Heat-bath dynamics of sequences of 3 letters with forbidden neighbours

Each site of an infinite chain holds one of a, b, c. There may be no string cb. A configuration's weight has a factor 3 for each a and 3 for each b. At rate 1 each site is redrawn given all the others. Bound the generator's gap Δ in equilibrium.

All bounds are rounded outwards (lower ones down, upper ones up). The percentage width comes from the printed bounds, as does the percentage after “at least”, which is rounded down.

Minus the generator is H = Σhᵢ, with projectors hᵢ = 1 − (conditional average over site i). In each context, with a dot for that site, the odds of a:b:c are
3:3:1 in a·a a·c b·a b·c
1:1:0 in a·b b·b
3:0:1 in c·a c·c
Elsewhere its value is forced.
The moves connect all fillings of 2 or more sites, so only constants are invariant.

Path coupling gives Δ ≥ κ if a one-site difference between two copies always heals faster, by κ, than it spreads. The same update rule extends to forbidden configurations, so the copies may pass through those. The difference heals at rate 1, and spreads at the total variation by which it shifts a neighbour's law. When the site beyond is a, b, c, that is:
difference | left | right | worst total
a/b | 1/7, 1/7, 1/4 | 0, 0, 0 | 1/4
a/c | 0, 0, 0 | 3/7, 1/2, 3/7 | 1/2
b/c | 1/7, 1/7, 1/4 | 3/7, 1/2, 3/7 | 3/4
So κ = 1 − 3/4 = 1/4.

On 2 free sites (in parentheses) between fixed ones, the slowest blocks of H are
a(aa,ab,ba,bb,ca)b (and 1 more with this spectrum): [[15,−7,−6,0,−2], [−7,14,0,−7,0], [−6,0,15,−7,−2], [0,−7,−7,14,0], [−6,0,−6,0,12]]/14, characteristic polynomial x(x − 1)(x − 2)(14x² − 28x + 13), eigenvalues 0, (14 − √14)/14, 1, (14 + √14)/14, 2
c(aa,ab,ac,ca,cc)a (and 1 more with this spectrum): [[23,−12,−4,−7,0], [−12,16,−4,0,0], [−12,−12,31,0,−7], [−21,0,0,28,−7], [0,0,−21,−21,42]]/28, characteristic polynomial x(x − 1)(x − 2)(28x² − 56x + 25), eigenvalues 0, (14 − √21)/14, 1, (14 + √21)/14, 2
c(aa,ab,ca)b: [[3,−2,−1], [−2,2,0], [−3,0,3]]/4, characteristic polynomial x(8x² − 16x + 7), eigenvalues 0, (4 − √2)/4, (4 + √2)/4

A short certificate, checked exactly, is M = {h₁,h₂} + ΣᵢΣ_P aᵢ(P) Pᵢ ≥ 0, where h = ΣP, with one projector P for each context:
context | a₁, a₂ | 1 − Σa
a·a, a·c, b·a, b·c | 0.25, 0.25 | 0.5
a·b, b·b | 0, 0.5 | 0.5
c·a | 0.8, −0.3 | 0.5
c·c | 0.5, 0 | 0.5
The anticommutators have total weight 1 at distance 1, as in H², and farther terms commute and have products ≥ 0. So the translates of M add up to at most H² − 0.5H, and Δ ≥ 0.5.

The transfer matrix on a, b, c is [[3,3,1], [3,3,1], [3,0,1]]. From x(x² − 7x + 3) = 0 its top eigenvalue is (7 + √37)/2, with left vector (1, 0.8471, 0.3333) and right (1, 1, 0.5414). Unrounded, these give P(aa) = 0.2262, P(ab) = 0.2262, P(ac) = 0.0408, P(ba) = 0.1916, P(bb) = 0.1916, P(bc) = 0.0346, P(ca) = 0.0754, P(cc) = 0.0136.

Upper bounds. A test function Σₓe^(ikx)uₓ gives Δ ≤ f/S, its Dirichlet form over its variance, per site. Below, [w] is 1 where the string w occurs and 0 elsewhere. For u = [b] − [c] at k = 0, f sums probability × rate × |change|² over one direction of each move that contributes: (b→a)a 0.1916 × 3/7 × 1; (b→a)b 0.1916 × 1/2 × 1; (b→a)c 0.03458 × 3/7 × 1; a(c→a) 0.04082 × 3/7 × 1; a(c→b) 0.04082 × 3/7 × 4; b(c→a) 0.03458 × 3/7 × 1; b(c→b) 0.03458 × 3/7 × 4; c(c→a) 0.01361 × 3/4 × 1. S is the Fourier sum of the covariances at all distances, and both come from unrounded values. The best few distinct bounds from each length of string, with k the best multiple of π/2 or π/3 for each u:
u | mean | covariance at distance 0, 1, … | k | S | f | Δ ≤
[b] | 0.418 | 0.243, 0.0171, 0.00120 | 0 | 0.280 | 0.225 | 0.804
[c] | 0.0890 | 0.0811, 0.00568, 0.000399 | 0 | 0.0933 | 0.0748 | 0.802
[a] − [c] | 0.404 | 0.419, −0.0398, −0.00279 | π | 0.493 | 0.395 | 0.802
[b] − [c] | 0.329 | 0.399, 0.0625, 0.00438 | 0 | 0.5332 | 0.3645 | 0.684
[bb] | 0.192 | 0.155, 0.0512, 0.00359 | 0 | 0.265 | 0.287 | 1.09
[ca] | 0.0754 | 0.0697, −0.00568, −0.000399 | 0 | 0.0575 | 0.0563 | 0.980
[aba] | 0.104 | 0.0930, −0.0108, 0.0111 | π | 0.138 | 0.181 | 1.32
[cab] | 0.0346 | 0.0334, −0.00120, −0.00120 | π | 0.0335 | 0.0456 | 1.37
Optimizing u on 2, 3, 4, 5, 6 sites (5, 13, 34, 89, 233 parameters, 0.5 s) gives Δ ≤ 0.67086, 0.670614, 0.670610, 0.670610, 0.670610 at k = 0.

Lower bounds. Let εₘ be the least nonzero level of m consecutive terms with the worst fixed boundary. Terms more than 1 apart commute, so their products are ≥ 0, and ‖h‖ ≤ 1. Squaring the block and adding its translates, as Knabe did, then gives Δ ≥ (mεₘ − 1)/(m − 1). Gosset and Mozgunov's weights j(m + 1 − j) on the terms give (28/27)(ε₆ − 3/28) at m = 6. More flexibly, a semidefinite program makes Σᵢⱼhᵢhⱼ/(m − |i − j|) − γΣhᵢ/m + Y⊗1 − 1⊗Y ≥ 0 on the block, where Y acts on the excited states of m − 1 terms, within each class of strings that they connect. Over all translates Y cancels and only distant products are missing, so H² ≥ γH and Δ ≥ γ.
m | largest matrix | εₘ ≥ | that boundary | Knabe | Gosset–Mozgunov | unknowns in Y | γ | seconds
2 | 8 | 0.6464 | c…b | 0.2928 | 0.2928 | 16 | 0.6668 | 0.06
3 | 21 | 0.6464 | c…b | 0.4696 | 0.481 | 155 | 0.670553 | 0.1
4 | 55 | 0.6464 | c…b | 0.528 | 0.531 | – | not run | 0.01
5 | 144 | 0.6464 | c…b | 0.558 | 0.550 | – | not run | 0.07
6 | 377 | 0.6464 | c…b | 0.575 | 0.559 | – | not run | 0.7

What mattered at m = 3. Each version of that inequality is limited by a worst block state (uncertified), whose products at distance 0, 1, … add up to about the best γ, in units of its energy. With Y = 0 it has 41, 50, 9% of its energy on successive terms, whereas Y forces equal shares.
version | % of its energy in the leading contexts | products by distance | γ
Y = 0 | c·a: 36, a·a: 31, a·b: 23, c·c: 6, the rest: 4 | 1.000, −0.530, ≈0 | 0.4696
no products beyond distance 1 | a·a: 37, b·a: 27, a·b: 9, a·c: 8, the rest: 19 | 1.000, −0.332 | 0.6679
full | a·a: 36, b·a: 30, a·b: 9, b·b: 7, the rest: 18 | 1.000, −0.330, 0.001 | 0.670553

So 0.670553 ≤ Δ ≤ 0.670610, a width of 0.0085% of the upper bound. The level ε₆ ≤ 0.6465, with 38, 47, 11, 3, 1, <1% of its energy on successive terms, lies at least 3.5% below Δ: the ends put it inside the bulk gap.